Casimir bounds for Mn₁₃ as a 13-site fragment of the face-centred cubic lattice

Sites 1, 2, 7, 8 are Mn²⁺ (s = 5/2); sites 3, 5, 11, 12 are Mn³⁺ (s = 2); sites 4, 6, 9, 10, 13 are Mn⁴⁺ (s = 3/2). H = Σ J Sᵢ·Sⱼ over 18 bonds (model values, cm⁻¹):
J = 60 on 3–6, 5–9, 10–11, 12–13
J = 20 on 6–10, 9–13
J = 8 on 1–4, 2–4, 4–7, 4–8, 6–7, 7–10, 8–9, 8–13
J = 2 on 3–7, 5–8, 7–11, 8–12
Bound E₀, the lowest of its 8.3×10⁸ energies, by splitting H into solvable pieces.

Bounds are rounded outwards (lower ones down, upper ones up). Gaps, the slack and its shares come from the printed numbers.

If H is a sum of pieces, E₀ is at least the sum of their lowest eigenvalues. S(A) sums the spins on the sites A, so S(A)² = Σ s(s+1) + 2Σ Sᵢ·Sⱼ. Two such spins of sizes a and b, coupled to c (written a ⊗ b → c), have S(A)·S(B) = [c(c+1) − a(a+1) − b(b+1)]/2. Images are under the 16 symmetries generated by (1 2), (5 12)(9 13) and (3 5)(6 9)(7 8)(10 13)(11 12).

Minimizing each bond, E₀ ≥ −8×8×(3/2)×(5/2 + 1) − 4×60×(3/2)×(2 + 1) − 4×2×2×(5/2 + 1) − 2×20×(3/2)×(3/2 + 1) = −1622. That would need S₇·S(3,4,6,10,11) = −2×7 − 3×5.25 = −29.75, below its minimum −23.75.

A star is a site with some of its neighbours. A linear program shares the couplings among stars:
  8 S₄·S(1,2,7,8) ≥ −8×(3/2)×(10 + 1) = −132
  8 S₆·S(3,7,10) ≥ −8×(3/2)×(6 + 1) = −84; likewise S₉·S(5,8,13), S₁₀·S(6,7,11) and S₁₃·S(8,9,12)
  2 S₃·S(6,7) ≥ −2×2×(4 + 1) = −20; likewise S₅·S(8,9), S₁₁·S(7,10) and S₁₂·S(8,13)
  2 S₆·S(3,10) ≥ −2×(3/2)×(7/2 + 1) = −13.5; likewise S₉·S(5,13), S₁₀·S(6,11) and S₁₃·S(9,12)
  48 S₃·S₆ ≥ −48×(3/2)×(2 + 1) = −216; likewise S₅·S₉, S₁₀·S₁₁ and S₁₂·S₁₃
Pairs in several pieces get their full J: 48 + 8 + 2×2 = 60 on 3–6; 2×8 + 2×2 = 20 on 6–10 (and pairs equivalent by symmetry). So E₀ ≥ −132 − 4×84 − 4×20 − 4×13.5 − 4×216 = −1466. No weights do better: ⟨Sᵢ·Sⱼ⟩ = −4.5 on 1–4, 2–4, 3–6, 5–9, 10–11, 12–13; −5.5 on 3–7, 5–8, 7–11, 8–12; −3.75 on 4–7, 4–8, 6–7, 7–10, 8–9, 8–13; −2.25 on 6–10, 9–13 obeys all such inequalities at this energy. But it makes S(3,6,7)² = 18.5 + 2×(−4.5 − 5.5 − 3.75) = −9, below its minimum 0.

Adding triangles:
  8 S₄·S(1,2,7,8) ≥ −8×(3/2)×(10 + 1) = −132
  S(3,6,7)² ≥ 0; likewise S(5,8,9)², S(7,10,11)² and S(8,12,13)²
  7 S₆·S(3,10) ≥ −7×(3/2)×(7/2 + 1) = −47.25; likewise S₉·S(5,13), S₁₀·S(6,11) and S₁₃·S(9,12)
  3 S(6,7,10)² ≥ 3×(1/2)×(3/2) = 2.25; likewise S(8,9,13)²
  51 S₃·S₆ ≥ −51×(3/2)×(2 + 1) = −229.5; likewise S₅·S₉, S₁₀·S₁₁ and S₁₂·S₁₃
Pairs in several pieces get their full J: 51 + 7 + 2 = 60 on 3–6; 6 + 2 = 8 on 6–7; 2×7 + 6 = 20 on 6–10 (and pairs equivalent by symmetry). Subtract the squares' s(s+1) terms, 16×3.75 + 10×8.75 + 4×6 = 171.5. So E₀ ≥ −132 − 4×47.25 + 2×2.25 − 4×229.5 − 171.5 = −1406. Bicliques such as S(3,10)·S(6,7) gain nothing.

S(A)², S(B)² and S(A)·S(B) commute, so mixed pieces are solvable too, bonded or not:
  8 S₄·S(1,2,7,8) ≥ −8×(3/2)×(10 + 1) = −132
  6 S₆·S(3,7,10) + 0.9 S(3,7,10)² is least at 3/2 ⊗ 5 → 7/2: 6×(−9) + 0.9×30 = −27 [4 images]
  4 S₆·S(3,10) − 0.9 S(3,10)² is least at 3/2 ⊗ 7/2 → 2: 4×(−6.75) − 0.9×15.75 = −41.175 [4 images]
  0.2 S₇·S(3,6) + 25 S(3,6)² is least at 5/2 ⊗ 1/2 → 2: 0.2×(−1.75) + 25×0.75 = 18.4 [4 images]
Pairs in several pieces get their full J: 50 + 6 + 4 = 60 on 3–6; 1.8 + 0.2 = 2 on 3–7; 1.8 − 1.8 = 0 on 3–10; 6 + 1.8 + 0.2 = 8 on 6–7; 2×6 + 2×4 = 20 on 6–10 (and pairs equivalent by symmetry). Subtract the squares' s(s+1) terms, 100×3.75 + 3.6×8.75 + 100×6 = 1006.5. So E₀ ≥ −132 − 4×27 − 4×41.175 + 4×18.4 − 1006.5 = −1337.6.

Any state's mean energy bounds E₀ from above. A collinear state with 3, 4, 9, 10, 12 down frustrates 5–8, 6–7, 7–11, 8–13 and gives −4×180 − 2×45 − 6×30 − 2×10 + 2×10 + 2×30 = −930. In a coupled state Sᵢ acts as gᵢS(A) (projection theorem), with g = 1 at first. Joining A to B adds the energy K times the product S(A)·S(B), where K = Σ J gᵢgⱼ over the bonds between them:
  Align S(1,2,7,8) to 10: g = 1/4.
  S₁₂ with S₁₃, 2 ⊗ 3/2 → 1/2: product (0.75 − 6 − 3.75)/2 = −4.5, K = 60, energy −270; g scales by (6 − 4.5)/0.75 = 2 and −1.
  S₃ with S₆, 2 ⊗ 3/2 → 1/2: product (0.75 − 6 − 3.75)/2 = −4.5, K = 60, energy −270; g scales by (6 − 4.5)/0.75 = 2 and −1.
  S(3,6) with S₁₁, 1/2 ⊗ 2 → 3/2: product (3.75 − 0.75 − 6)/2 = −1.5, K = 0, energy 0; g scales by (0.75 − 1.5)/3.75 = −1/5 and 6/5.
  S(1,2,7,8) with S₄, 10 ⊗ 3/2 → 17/2: product (80.75 − 110 − 3.75)/2 = −16.5, K = 4×8×(1/4) = 8, energy −132.
  S₅ with S(12,13), 2 ⊗ 1/2 → 3/2: product (3.75 − 6 − 0.75)/2 = −1.5, K = 0, energy 0; g scales by (6 − 1.5)/3.75 = 6/5 and −1/5.
  S(3,6,11) with S₁₀, 3/2 ⊗ 3/2 → 0: product (0 − 3.75 − 3.75)/2 = −3.75, K = 20×(1/5) + 60×(6/5) = 76, energy −285.
  S(5,12,13) with S₉, 3/2 ⊗ 3/2 → 0: product (0 − 3.75 − 3.75)/2 = −3.75, K = 60×(6/5) + 20×(1/5) = 76, energy −285.
So E₀ ≤ −2×270 − 132 − 2×285 = −1242, with S = 17/2 carried by S(1,2,4,7,8).

method | certified E₀ | relative gap to −1267.5
18 bonds | ≥ −1622.0 | 28%
+ 83 stars | ≥ −1466.0 | 16%
+ 6 triangles | ≥ −1406.0 | 11%
+ 4 bicliques | ≥ −1406.0 | 11%
13 pieces as above | ≥ −1337.6 | 5.5%
best mixed pieces found on pairs, ≤ 6 connected sites, stars or bicliques (0.2 s) | ≥ −1337.5 | 5.5%
SDP, ⟨O†O⟩ ≥ 0 for O linear in the spins (20 moments, <0.1 s) | ≥ −1486.3 | 17%
SDP, O quadratic (481 moments, 0.4 s) | ≥ −1270.5 | 0.24%
collinear | ≤ −930.0 | 27%
coupled | ≤ −1242.0 | 2.0%
matrix-product state (75 multiplets kept, S = 17/2, 2 s) | ≤ −1267.5 | 0

Uncertified ⟨Sᵢ·Sⱼ⟩, averaged over images, in the matrix-product state (coupled state in brackets): −4.13 (−4.13) on 1–4, −4.42 (−4.50) on 3–6, 0.62 (0.00) on 3–7, −4.11 (−4.13) on 4–7, −0.63 (0.00) on 6–7, −1.49 (−0.75) on 6–10. The last split's slack, −1267.5 + 1337.6 = 70.1, divides among its pieces by how far their means in that state (from unrounded correlations) exceed their minima:
piece | mean | minimum | share with images
6 S₆·S(3,7,10) + 0.9 S(3,7,10)² | −18.7 | −27 | 47%
4 S₆·S(3,10) − 0.9 S(3,10)² | −36.3 | −41.175 | 28%
0.2 S₇·S(3,6) + 25 S(3,6)² | 22.7 | 18.4 | 25%
8 S₄·S(1,2,7,8) | −131.83 | −132 | <0.5%